Three bosons on a ring with a well

Three bosons (ħ = m = 1) move in the continuum on a ring of circumference 4, with −2 ≤ x ≤ 2, in the potential v(x) = −0.2χ[−0.25, 0.25], where χ is 1 on its interval and 0 elsewhere. They have the Rydberg-dressed repulsion w(r) = 2/[1 + r⁶] along the chord r = (4/π)|sin(πΔx/4)|. E is the lowest level without flux. What does a flux Φ of half a quantum do?

Bounds, including those on w and one-particle levels, are rounded outwards (lower ones down, upper ones up). Tabulated gaps come from the printed numbers.

The lowest one-particle levels are:
Φ | orbital | free wavenumber | energy to first order in v | certified at least
0 | 1 | 0 | 0 − 0.025 | −0.027
0 | 2, 3 | ±(1/2)π | 1.234 − 0.025 ± 0.023 | 1.186, 1.231
0 | 4, 5 | ±π | 4.935 − 0.025 ± 0.016 | 4.894, 4.925
½ | 1, 2 | ±(1/4)π | 0.308 − 0.025 ± 0.024 | 0.257, 0.307
Dropping w gives E ≥ −3 × 0.027 = −0.081, and w ≥ w(4/π) ≥ 0.380 for each of three pairs raises that to 1.059.

A preliminary trial state gives E ≤ 3.34. Bazley's inequality w ≥ P[P(w + c)⁻¹P]⁻¹P − c holds for any projection P and shift c > 0. If P keeps the orbital products with energy under the cutoff 3.34 + 3c, all others stay at or above 3.34, and a finite matrix gives the bound. Projected singly, the pairs in the orbitals (1,1,1), even or odd under exchange, would trade means for harmonic means:
pair | number | ⟨w⟩ | 1/⟨1/(w + 0.1)⟩ − 0.1
(1,1) even | 3 | 1.257 | 0.897
First order is about −0.081 + 3 × 1.257 ≈ 3.690. The cutoff 3.64 keeps eight states and gives 3.283. The best trial state's main configurations in the first eight orbitals have these uncertified weights.
orbitals | energy | in that matrix's lowest state | in the best trial state
(1,1,1) | −3 × 0.027 = −0.081 | 0.8917 | 0.9093
(1,2,2) | −0.027 + 2 × 1.186 = 2.345 | 0.0553 | 0.0455
(1,3,3) | −0.027 + 2 × 1.231 = 2.435 | 0.0513 | 0.0423
(1,1,2) | −2 × 0.027 + 1.186 = 1.132 | 0.0017 | 0.0015
(2,3,5) | 1.186 + 1.231 + 4.925 = 7.342 | left out | 0.0005
(2,2,4) | 2 × 1.186 + 4.894 = 7.266 | left out | 0.0003
(3,3,4) | 2 × 1.231 + 4.894 = 7.356 | left out | 0.0002
all others | – | under 0.0005 | 0.0004

Rayleigh–Ritz gives upper bounds, and gaps are relative to w's effect, 3.42.
c | cutoff | states | lower | upper | gap | time
0.1 | 3.64 | 8 | 3.283 | 3.351 | 2.0% | 80 ms
2 | 9.34 | 22 | 3.327 | 3.343 | 0.47% | 80 ms
7 | 24.34 | 86 | 3.33929 | 3.33943 | 0.0041% | 0.097 s
15 | 48.34 | 217 | 3.339373 | 3.339403 | 0.00088% | 0.14 s
30 | 93.34 | 551 | 3.3393932 | 3.3393949 | 5.0×10⁻⁵% | 0.32 s
At the fixed cutoff 48.34, c = 0.75 gives 3.339182, c = 7.5 gives 3.339349, c = 15 gives 3.339373 and c = 16.5 gives only the omitted states' 48.34 − 3 × 16.5 = −1.16. Altogether 3.3393932 ≤ E ≤ 3.3393949. Even without w, the enclosures of the orbital energies would leave a gap of 1.3×10⁻⁶.

The same method encloses the other state.
state | bound without w | main orbitals and weight | lower | upper | minus E
lowest level at Φ = ½ | 0.771 | (1,2,2), 68% | 4.2622199 | 4.2622215 | [0.9228250, 0.9228283]
The flux raises the ground state by between 0.9228250 and 0.9228283.

Other repulsions give:
w | ground state at Φ = 0 | at Φ = ½ | shift
0.2/[1 + r⁶] | [0.29312, 0.29313] | [1.19729, 1.19730] | [0.90416, 0.90418]
0.5/[1 + r⁶] | [0.83449, 0.83450] | [1.75368, 1.75369] | [0.91918, 0.91920]
1/[1 + r⁶] | [1.70043, 1.70044] | [2.62270, 2.62271] | [0.92226, 0.92228]
3/[1 + r⁶] | [4.90347, 4.90348] | [5.82443, 5.82444] | [0.92095, 0.92097]